The ground-state spin of Fe₇ as a sulfide-bridged vertex-sharing double cubane

Sites 1, 2, 3, 5, 6, 7 are Fe³⁺ (s = 5/2); site 4 is Fe²⁺ (s = 2). H = Σ J Sᵢ·Sⱼ over 12 bonds (model values, cm⁻¹):
J = 250 on 1–4, 2–4, 3–4, 4–5, 4–6, 4–7
J = 200 on 1–2, 1–3, 2–3, 5–6, 5–7, 6–7
Without diagonalizing, which total spin from 0 to 17 has the least energy E(S)? M is the total Sᶻ.

Bounds are rounded outwards (lower ones down, upper ones up). Differences and the percentage come from the printed bounds.

Lieb–Mattis fails on the loop 1–2–3–1, with its 3 antiferromagnetic bonds. A best collinear state turns 2, 4, 5 down and frustrates 1–3, 2–4, 4–5, 6–7, for an energy −15000 + 2×5000 = −5000 and |M| = 3.

S(A) sums the spins on the sites A, and a ⊗ b → c gives the sizes of two spins and of their sum. In a coupled state Sᵢ acts as gᵢS(A) (projection theorem), with g = 1 at first. Joining A to B adds the energy K times the product S(A)·S(B), where K = Σ J gᵢgⱼ over the bonds between them:
  Align S(2,5) to 5: g = 1/2.
  S₁ with S₃, 5/2 ⊗ 5/2 → 0: product (0 − 8.75 − 8.75)/2 = −8.75, K = 200, energy −1750.
  S₆ with S₇, 5/2 ⊗ 5/2 → 0: product (0 − 8.75 − 8.75)/2 = −8.75, K = 200, energy −1750.
  S(2,5) with S₄, 5 ⊗ 2 → 3: product (12 − 30 − 6)/2 = −12, K = 2×250×(1/2) = 250, energy −3000.
So min E ≤ −2×1750 − 3000 = −6500, with S = 3 carried by S(2,4,5). DMRG finds nothing lower, which leaves E(3) ≤ −6500. Any sector with a lower bound above that is out.

Split H − 500M into solvable pieces, whose minima add up to a lower bound. M′ is a piece's own M:
  50 S₄·S(1,2,3,5,6,7) is least at 2 ⊗ 15 → 13: 50×(−32) = −1600
  100 S(1,2,3,4)² − 500M′ is least at spin 3/2: 100×3.75 − 500×(3/2) = −375; likewise S(4,5,6,7)²
Bonds in several pieces get their full J: 200 + 50 = 250 on 1–4 (and bonds equivalent by symmetry). The pieces' fields total 500 on 1, 2, 3, 5, 6, 7; 2×500 = 1000 on 4. The field in excess on single spins costs at most 500×2 = 1000. Subtract the squares' s(s+1) terms, 6450. The sum is −1600 − 2×375 − 1000 − 6450 = −9800, so at M = S, E(S) ≥ −9800 + 500S. That reaches −6500 at S ≈ 6.60, and excludes S ≥ 7.

A moment bound minimizes ⟨H⟩ requiring only ⟨O†O⟩ ≥ 0 for spin polynomials O of a given degree (at degree 3, scalars and vectors on connected sites), and that S² acts as S(S+1) in the moments used. Optimality adds two facts about a sector's lowest state: ⟨[H, Sᵢ·Sⱼ×Sₖ]⟩ = 0, and ⟨[O, [H, O]]⟩ ≥ 0 for O = Σ c Sᵢ·Sⱼ. Certified bounds on E(S) (costs are for S = 1), with a dash where one wasn't run:
S | multiplets | degree 1 (3 moments, <0.1 s) ≥ | degree 2 (19, <0.1 s) ≥ | + optimality (19, <0.1 s) ≥ | + degree 3 (62, 0.2 s) ≥ | trial ≤
0 | 475 | −6450.1 | −6350.1 | −6350.1 | −6350.1 | −6299.9
1 | 1365 | −6869.7 | −6504.6 | −6504.6 | −6500.1 | −6499.9
2 | 2085 | −7050.1 | −6556.0 | −6556.0 | −6550.1 | −6499.9
3 | 2555 | −7122.8 | −6506.8 | −6506.8 | −6500.1 | −6500.0
4 | 2745 | −7093.2 | −6357.3 | – | – | –
5 | 2675 | −6962.5 | −6107.5 | – | – | –
6 | 2400 | −6731.2 | −5757.6 | – | – | –
The spins not listed are already excluded.

Degree 1 removes S = 0; degree 2 removes S = 4, 5 and 6; optimality removes none; degree 3 removes none. E(3) is enclosed to 0.1 cm⁻¹ (0.0015% of 6500). The bounds don't decide among S = 1, 2 and 3. The trial energy for S = 1 is within 0.1 cm⁻¹ of that for 3, and E(1) is enclosed to 0.2.